Two spin-½ fermions on a ring with two barriers

Two spin-½ fermions (ħ = m = 1) move in the continuum on a ring of circumference 4, with −2 ≤ x ≤ 2, in the potential v(x) = 0.2χ[−1.5, −0.5] + 0.5χ[0.5, 1.5], where χ is 1 on its interval and 0 elsewhere. They have the Rydberg-dressed repulsion w(r) = 1/[1 + (r/2)⁶] along the chord r = (4/π)|sin(πΔx/4)|. E is the lowest singlet without flux. What does a flux Φ of half a quantum do?

Bounds, including those on w and one-particle levels, are rounded outwards (lower ones down, upper ones up). Tabulated gaps come from the printed numbers.

The lowest one-particle levels are:
Φ | orbital | free wavenumber | energy to first order in v | certified at least
0 | 1 | 0 | 0 + 0.175 | 0.163
0 | 2, 3 | ±(1/2)π | 1.234 + 0.175 ± 0.111 | 1.295, 1.522
½ | 1, 2 | ±(1/4)π | 0.308 + 0.175 ± 0.068 | 0.413, 0.535
Dropping w gives E ≥ 2 × 0.163 = 0.326, and w ≥ w(4/π) ≥ 0.937 raises that to 1.263.

A preliminary trial state gives E ≤ 1.31. Bazley's inequality w ≥ P[P(w + c)⁻¹P]⁻¹P − c holds for any projection P and shift c > 0. If P keeps the orbital products with energy under the cutoff 1.31 + c, all others stay at or above 1.31, and a finite matrix gives the bound. For the orbitals (1,1) alone, ⟨w⟩ ≈ 0.980 would become 1/0.7813 − 0.3 ≈ 0.980 at c = 0.3. The cutoff 1.61 keeps (1,1) and (1,2), where 1/(w + 0.3) ≈ [[0.781, 0], [0, 0.772]]. From unrounded entries and orbital energies, H becomes [[1.307, 0], [0, 2.454]], which gives 1.307. The final trial state's main configurations in the first eight orbitals have these uncertified weights.
orbitals | energy | in that matrix's lowest state | in the final trial state
(1,1) | 2 × 0.163 = 0.326 | 1.0000 | 0.9999
all others | – | under 0.0005 | 0.0001

Rayleigh–Ritz gives upper bounds, and gaps are relative to w's effect, 0.981.
c | cutoff | states | lower | upper | gap | time
0.3 | 1.61 | 2 | 1.30702 | 1.30743 | 0.042% | 20 ms
3 | 4.31 | 6 | 1.307223 | 1.307246 | 0.0023% | 20 ms
10 | 11.31 | 15 | 1.3072339 | 1.3072385 | 0.00047% | 20 ms
So 1.3072339 ≤ E ≤ 1.3072385. Even without w, the enclosures of the orbital energies would leave a gap of 4.3×10⁻⁶. The trial state has ⟨w⟩ ≈ 0.980 and largest natural occupations 2.000, under 0.001, under 0.001, under 0.001.

The same method encloses the other states.
state | bound without w | main orbitals and weight | lower | upper | minus E
lowest triplet at Φ = 0 | 1.458 | (1,2), over 99% | 2.4234143 | 2.4234189 | [1.1161758, 1.1161850]
lowest singlet at Φ = ½ | 0.826 | (1,1), over 99% | 1.8145281 | 1.8145309 | [0.5072896, 0.5072970]
lowest triplet at Φ = ½ | 0.948 | (1,2), over 99% | 1.9145482 | 1.9145572 | [0.6073097, 0.6073233]
The flux raises the ground state by between 0.5072896 and 0.5072970. The ground state is a singlet at both fluxes.

Other repulsions give:
w | ground state at Φ = 0 | at Φ = ½ | shift
0.1/[1 + (r/2)⁶] | singlet [0.42507, 0.42508] | singlet [0.92663, 0.92664] | [0.50155, 0.50157]
0.25/[1 + (r/2)⁶] | singlet [0.57212, 0.57213] | singlet [1.07466, 1.07467] | [0.50253, 0.50255]
0.5/[1 + (r/2)⁶] | singlet [0.81718, 0.81719] | singlet [1.32133, 1.32135] | [0.50414, 0.50417]
1.5/[1 + (r/2)⁶] | singlet [1.79719, 1.79720] | singlet [2.30750, 2.30751] | [0.51030, 0.51032]